Ground-state bootstrap of an anharmonic well in a magnetic field

A spinless particle of unit mass and charge moves in ℝ², with ħ = 1, in a uniform field B = 1 across the plane. H = ½(p − A)² + V, with A = ½B(−y, x) and
  V = x² + 0.5x⁴ + 0.5y² + 0.1y⁴ + 0.5x²y − 0.1x²y².
Bound the ground energy E₀ on both sides.

Bounds, including those on V and trial energies, are rounded outwards (lower ones down, upper ones up). Widths and growth factors come from the printed numbers, and keep two significant digits.

Expanded,
  H = 0.5p_x² + 0.5p_y² − 0.5xp_y + 0.5yp_x + 0.5x⁴ − 0.1x²y² + 0.1y⁴ + 0.5x²y + 1.125x² + 0.625y².
Means are averaged over the symmetry x → −x with complex conjugation. The equations of motion are
  i[H, x] = p_x + 0.5y
  i[H, y] = p_y − 0.5x
  i[H, p_x] = 0.5p_y − 2x³ + 0.2xy² − xy − 2.25x
  i[H, p_y] = −0.5p_x + 0.2x²y − 0.4y³ − 0.5x² − 1.25y
and stationarity gives
  O = x: ⟨p_x⟩ + 0.5⟨y⟩ = 0
  O = p_y: −0.5⟨p_x⟩ + 0.2⟨x²y⟩ − 0.4⟨y³⟩ − 0.5⟨x²⟩ − 1.25⟨y⟩ = 0
  O = xy: ⟨xp_y⟩ + ⟨yp_x⟩ − 0.5⟨x²⟩ + 0.5⟨y²⟩ = 0
  O = xp_x: ⟨p_x²⟩ + 0.5⟨xp_y⟩ + 0.5⟨yp_x⟩ − 2⟨x⁴⟩ + 0.2⟨x²y²⟩ − ⟨x²y⟩ − 2.25⟨x²⟩ = 0
  O = yp_y: ⟨p_y²⟩ − 0.5⟨xp_y⟩ − 0.5⟨yp_x⟩ + 0.2⟨x²y²⟩ − 0.4⟨y⁴⟩ − 0.5⟨x²y⟩ − 1.25⟨y²⟩ = 0
No operator lowers the ground energy, so ⟨O†[H, O]⟩ ≥ 0:
  O = x − iy: −⟨xp_y⟩ + ⟨yp_x⟩ + 0.5⟨x²⟩ + 0.5⟨y²⟩ + 1 ≥ 0
  O = p_x + ip_y: −0.5⟨p_x²⟩ − 0.5⟨p_y²⟩ + 2⟨x³p_y⟩ + 0.2⟨x²yp_x⟩ − 0.2⟨xy²p_y⟩ − 0.4⟨y³p_x⟩ − 0.5⟨x²p_x⟩ + ⟨xyp_y⟩ + 2.25⟨xp_y⟩ − 1.25⟨yp_x⟩ + 2.9⟨x²⟩ + 0.5⟨y²⟩ + 0.5⟨y⟩ + 1.75 ≥ 0
  O = p_x − ip_y: 0.5⟨p_x²⟩ + 0.5⟨p_y²⟩ − 2⟨x³p_y⟩ − 0.2⟨x²yp_x⟩ + 0.2⟨xy²p_y⟩ + 0.4⟨y³p_x⟩ + 0.5⟨x²p_x⟩ − ⟨xyp_y⟩ − 2.25⟨xp_y⟩ + 1.25⟨yp_x⟩ + 2.9⟨x²⟩ + 0.5⟨y²⟩ + 0.5⟨y⟩ + 1.75 ≥ 0
  O = p_x − ix: −⟨p_x²⟩ + 0.5⟨xp_y⟩ − 0.5⟨yp_x⟩ − 2⟨x⁴⟩ + 0.2⟨x²y²⟩ − ⟨x²y⟩ + 0.75⟨x²⟩ − 0.1⟨y²⟩ + 0.5⟨y⟩ + 1.625 ≥ 0
  O = p_y − iy: −⟨p_y²⟩ + 0.5⟨xp_y⟩ − 0.5⟨yp_x⟩ + 0.2⟨x²y²⟩ − 0.4⟨y⁴⟩ − 0.5⟨x²y⟩ − 0.1⟨x²⟩ − 0.65⟨y²⟩ + 1.125 ≥ 0
Products of x and p are Weyl-ordered.

The lowest Landau level and V ≥ −0.001, which a sum of squares proves, give E₀ ≥ 0.499. With mixed moments, H equals 1.34 + v†Gv, where the positive pivots of G's Gaussian elimination show that it is a sum of squares:
  v = (ip_y, p_x, y², x², y, ix, 1), G = [0.5, 0.18, −0.018, 0.23, 0.58, −0.25, −0.01; 0.18, 0.5, 0, 0, 0.25, −0.81, 0; −0.018, 0, 0.1, −0.05, 0, 0, −0.03; 0.23, 0, −0.05, 0.5, 0.25, 0.02, −0.1; 0.58, 0.25, 0, 0.25, 0.685, −0.36, −0.018; −0.25, −0.81, 0, 0.02, −0.36, 1.325, −0.001; −0.01, 0, −0.03, −0.1, −0.018, −0.001, 0.05], pivots ≈ 0.50, 0.44, 0.099, 0.36, 0.0042, 0.0076, 0.0086
So E₀ ≥ 1.34.

By themselves, squares O†O with O above weight 2 add nothing, since their leading terms can't cancel. They count in the rows that impose both ⟨O†O⟩ ≥ 0 and ⟨O†[H, O]⟩ ≥ 0. The weights are 1 for x and y and 2 for each momentum. The table has the least and greatest ⟨H⟩ that the constraints allow, for all O up to a weight, from exactly checked semidefinite duals. The width between them is relative to E₀ − min V ≈ 1.46.

constraints | free moments | lower | upper | width | seconds
squares only | 16 | 1.35 | none | — | 0.01
both, weight 2 | 13 | 1.35 | 1.65 | 0.21 | 0.03
both, weight 3 | 27 | 1.45778 | 1.4635 | 0.0039 | 0.08
both, weight 4 | 43 | 1.4581527 | 1.458181 | 1.9×10⁻⁵ | 0.3
both, weight 5 | 70 | 1.45815380 | 1.45815383 | 2.1×10⁻⁸ | 2

A trial state with 46 oscillator states a mode gives E₀ ≤ 1.45815381. With constraints left out at weight 3, each bound's distance from the opposite end of the best interval, [1.45815380, 1.45815381], grows by the factor in brackets:

restriction | lower | upper
momenta appear in no product | 1.4555 (×7.1) | 1.63 (×32)
no O above weight 2 mixes variables | 1.4537 (×12) | 1.470 (×2.2)
⟨O†[H, O]⟩ ≥ 0 only to weight 2, stationarity kept | 1.35 (×290) | 1.65 (×36)
⟨O†O⟩ only to weight 2 | 1.35 (×290) | 1.64 (×34)

With ⟨H⟩ at most the trial state's energy, the constraints bound other means, beside uncertified values.

mean of | certified at weight 3 | an optimum with squares only
L = xp_y − yp_x | [0.0200, 0.0212] | 0.018
x² + y² | [0.6732, 0.6755] | 0.75
y | [−0.0968, −0.0945] | −0.10
x² − y² | [−0.1484, −0.1455] | −0.15
(x² + y²)² | [0.903, 0.916] | 0.58

The trial states (x + iy)ᵐ exp(−(x² + y²)/4v) have energies
  m = 0: 0.25/v + 1.75v + 1.7v² ≤ 1.512 at v = 0.3
  m = 1: 0.5/v − 0.5 + 3.5v + 5.1v² ≤ 2.666 at v = 0.28
At B = 0, weight 3 and a trial state put the ground energy in [1.37666, 1.37722], so the diamagnetic shift is in [0.080933, 0.081494]. In other fields, at weight 3:

B | E₀ | ⟨xp_y − yp_x⟩
0.5 | [1.3973, 1.4038] | [0.0092, 0.0137]
1.5 | [1.5541, 1.5590] | [0.0276, 0.0334]
2 | [1.6813, 1.6852] | [0.0341, 0.0404]